Quantum bond vibrations in an acyclic C₁₁H₁₃⁺ skeleton

In a Su–Schrieffer–Heeger model without Coulomb terms, 10 π electrons in all, each of spin ½, move on 11 carbon atoms, bonded along 1–2–3–4–5–6–7–8–9–10, 7–11. The one-electron matrix h has −t on each of the 10 bonds, and each t is the coordinate of its own untruncated oscillator, with the potential (t − 1)²/κ and the quantum ω. In units of an unstrained bond's hopping, κ = 0.8 and ω = 0.1. Enclose the ground energy E, counted from the free oscillators' zero-point energy.

Bounds are rounded outwards (lower ones down, upper ones up), and both terms of a bond's energy are rounded so as to lower it. The tables' gaps come from the printed numbers.

At t = 1, det(x + h) = x(x − 1)(x + 1)(x² − 3)(x⁶ − 6x⁴ + 8x² − 1). The occupied Hückel levels are −2.029, −1.732, −1.321, −1.000, −0.373, which give −12.910. A Lewis structure that doubles 1–2, 3–4, 5–6, 7–11, 9–10, at t = 1.8, gives E ≤ −5·2.8 = −14.

At any geometry the electrons' energy is at least −tr|X| − μ, with X = h − μ, and tr|X| ≤ tr(A + XA⁻¹X)/2 for every matrix A > 0. That is quadratic in the t's, so H lies above a set of softened harmonic oscillators. For μ = 0 and a diagonal A, each atom adds −A/2. A bond gains −ct², with c the mean of 1/A on its two atoms, and its ground energy is −c/(1 − κc) + (ω/2)(√(1 − κc) − 1).
A = 2.2, as in McClelland's bound, gives E ≥ −11·1.1 − 10(0.7143 + 0.0102) = −19.345. Better, take A = 1.7 on the three atoms with one bond, 2.2 on the seven atoms with two bonds and 2.7 on the one atom with three bonds:
two bonds of type 1–2: c = 195/374, 1 − κc = 109/187, energy −0.8945 − 0.0119
one bond of type 1–3: c = 220/459, 1 − κc = 283/459, energy −0.7774 − 0.0108
five bonds of type 2–2: c = 5/11, 1 − κc = 7/11, energy −0.7143 − 0.0102
two bonds of type 2–3: c = 245/594, 1 − κc = 199/297, energy −0.6156 − 0.0091
So E ≥ −(3·1.7 + 7·2.2 + 1·2.7)/2 − 2·0.9064 − 1·0.7882 − 5·0.7245 − 2·0.6247 = −19.0729.

From above, relaxing the bonds to t = 1 + κp, with p the bond order, moves the levels to −2.98, −2.61, −2.07, −1.60, −0.81, at an elastic cost of 3.653. From the unrounded levels, that determinant gives E ≤ −16.486, and mixing in states with one phonon and one electron–hole pair gives E ≤ −16.521 (20 ms). The unrounded levels' HOMO–LUMO gap goes from 0.373 to 0.812. The tables give upper minus lower bound relative to the upper bound's gain over Hückel, here 3.611. The choice A = |X|, with μ at the Fermi level, makes the inequality exact at one geometry. At the relaxed one its diagonal is 1.60, 2.10, 1.93, 1.97, 1.99, 1.90, 2.40, 1.70, 2.14, 1.45, 1.35. The first two rows are worked above, and the last bound is a separate certificate with a full matrix A.
A | E ≥ | gap
a number | −19.345 | 78%
by number of bonds | −19.0729 | 71%
|X| with every t ≈ 1.51 | no bound: the oscillators are unstable | undefined
|X| at the relaxed geometry | no bound: the oscillators are unstable | undefined
optimized (30 ms) | −16.697 | 4.9%

The optimized A leaves frequencies of 0.33, 0.39, 0.44, 0.51, 0.59, 0.64, 0.76, 0.78, 0.80, 0.82 times ω. Against the determinant it loses 0.211, 5.9% of that in the potential's minimum and 94.1% in zero-point energy, while the phonon admixture gains 0.035. Uncertified:
bonds | Hückel p | relaxed t | mean t in the lower bound
1–2 | 0.86 | 1.74 | 1.72
2–3 | 0.49 | 1.30 | 1.32
3–4 | 0.76 | 1.68 | 1.65
4–5 | 0.52 | 1.32 | 1.35
5–6 | 0.78 | 1.69 | 1.66
6–7 | 0.44 | 1.28 | 1.29
7–8 | 0.52 | 1.41 | 1.40
7–11 | 0.71 | 1.61 | 1.60
8–9 | 0.59 | 1.45 | 1.45
9–10 | 0.78 | 1.65 | 1.64

one change | range of relaxed t | E ≥, relaxed A | E ≥, optimized A | E ≤ | gap
ω = 0.03 | as above | unstable | −16.553 | −16.497 | 1.6%
ω = 0.3 | as above | unstable | −17.064 | −16.581 | 13%
ω = 0.5 | as above | unstable | −17.398 | −16.632 | 21%
ω = 1 | as above | unstable | −18.150 | −16.734 | 37%
κ = 0.1 | 1.04 to 1.09 | −13.384 | −13.384 | −13.354 | 6.8%
κ = 0.2 | 1.08 to 1.18 | −13.858 | −13.856 | −13.801 | 6.2%
κ = 0.3 | 1.12 to 1.27 | −14.331 | −14.328 | −14.249 | 5.9%
κ = 1.2 | 1.37 to 2.13 | unstable | −18.616 | −18.372 | 4.5%
κ = 1.5 | 1.43 to 2.43 | unstable | −20.078 | −19.777 | 4.4%